A particle in a wavy disc with the harmonics 2 and 4

A hard wall follows (1.25ρ cos t, ρ sin t), with ρ = 1 − 0.2 cos 2t + 0.05 cos 4t. Bound the lowest eigenvalue λ of the continuum −∇² inside.

Bounds, including those on the sums u and v, are rounded outwards (lower ones down, upper ones up). Percentages come from the printed bounds.

The area is 1.2765625π, so Faber–Krahn gives λ ≥ 4.530. In polar coordinates, these two sums solve −∇²ψ = k²ψ exactly, for k = 2.14 and 2.16:

u = J₀(2.14r) − 0.26 J₂(2.14r) cos 2θ + 0.41 J₄(2.14r) cos 4θ + 5.9 J₆(2.14r) cos 6θ + 71 J₈(2.14r) cos 8θ
v = J₀(2.16r) − 0.26 J₂(2.16r) cos 2θ + 0.42 J₄(2.16r) cos 4θ + 5.7 J₆(2.16r) cos 6θ + 67 J₈(2.16r) cos 8θ

Along the part of the wall that symmetry doesn't repeat, with each term rounded to four decimals and left out if that gives zero:

t | r, θ | u on the wall | v on the wall
0° | 1.063, 0.0° | 0.0698 − 0.1064 + 0.0219 + 0.0147 + 0.0043 = 0.0043 | 0.0582 − 0.1074 + 0.0232 + 0.0149 + 0.0043 = −0.0068
7.5° | 1.059, 6.0° | 0.0734 − 0.1037 + 0.0198 + 0.0117 + 0.0028 = 0.0040 | 0.0619 − 0.1047 + 0.0210 + 0.0119 + 0.0028 = −0.0071
15° | 1.052, 12.1° | 0.0823 − 0.0960 + 0.0140 + 0.0041 − 0.0005 = 0.0039 | 0.0708 − 0.0969 + 0.0149 + 0.0042 − 0.0005 = −0.0075
22.5° | 1.045, 18.3° | 0.0908 − 0.0838 + 0.0059 − 0.0046 − 0.0031 = 0.0052 | 0.0793 − 0.0846 + 0.0063 − 0.0046 − 0.0032 = −0.0068
30° | 1.043, 24.8° | 0.0922 − 0.0677 − 0.0033 − 0.0113 − 0.0035 = 0.0064 | 0.0807 − 0.0683 − 0.0035 − 0.0115 − 0.0036 = −0.0062
37.5° | 1.053, 31.5° | 0.0809 − 0.0477 − 0.0125 − 0.0138 − 0.0012 = 0.0057 | 0.0694 − 0.0482 − 0.0133 − 0.0140 − 0.0012 = −0.0073
45° | 1.075, 38.7° | 0.0549 − 0.0236 − 0.0206 − 0.0097 + 0.0030 = 0.0040 | 0.0433 − 0.0239 − 0.0218 − 0.0098 + 0.0030 = −0.0092
52.5° | 1.109, 46.2° | 0.0169 + 0.0046 − 0.0253 + 0.0023 + 0.0058 = 0.0043 | 0.0053 + 0.0047 − 0.0267 + 0.0024 + 0.0059 = −0.0084
60° | 1.148, 54.2° | −0.0268 + 0.0360 − 0.0229 + 0.0186 + 0.0022 = 0.0071 | −0.0383 + 0.0363 − 0.0242 + 0.0189 + 0.0022 = −0.0051
67.5° | 1.188, 62.6° | −0.0687 + 0.0678 − 0.0107 + 0.0263 − 0.0078 = 0.0069 | −0.0802 + 0.0682 − 0.0113 + 0.0267 − 0.0079 = −0.0045
75° | 1.221, 71.5° | −0.1024 + 0.0955 + 0.0096 + 0.0114 − 0.0105 = 0.0036 | −0.1138 + 0.0961 + 0.0101 + 0.0116 − 0.0106 = −0.0066
82.5° | 1.242, 80.7° | −0.1240 + 0.1146 + 0.0294 − 0.0195 + 0.0037 = 0.0042 | −0.1352 + 0.1153 + 0.0311 − 0.0199 + 0.0037 = −0.0050
90° | 1.250, 90.0° | −0.1313 + 0.1215 + 0.0378 − 0.0362 + 0.0148 = 0.0066 | −0.1424 + 0.1221 + 0.0399 − 0.0368 + 0.0149 = −0.0023

A fine grid with a bound on the second derivative proves u ≥ 0.0032 and v ≤ −0.0022 on the whole wall. As v(0) = 1, a nodal domain of v lies inside, so λ ≤ 2.16² = 4.6656. If u were negative somewhere inside, that nodal domain would have the level 2.14², and so by Faber–Krahn an area of at least 1.262π. For r ≤ 0.15, |Jₘ(x)| ≤ (x/2)ᵐ/m! gives u ≥ J₀(0.321) − 0.004 > 0. The remaining area 1.2540625π is too small. So u is positive, and by Barta λ ≥ 2.14² = 4.5796. Linear programs for the coefficients, which must leave a margin for the gaps in the grid, give:

highest order | lower | upper | gap/upper | time
0 | 3.70 | 5.32 | 30% | 0.1 s
2 | 4.40 | 4.77 | 7.8% | 0.2 s
4 | 4.48 | 4.75 | 5.7% | 0.2 s
8 | 4.605 | 4.630 | 0.54% | 0.3 s
14 | 4.6149 | 4.6201 | 0.11% | 0.4 s
22 | 4.61705 | 4.61797 | 0.020% | 0.6 s

The best lower bound, 4.61705, beats Faber–Krahn by 1.9%.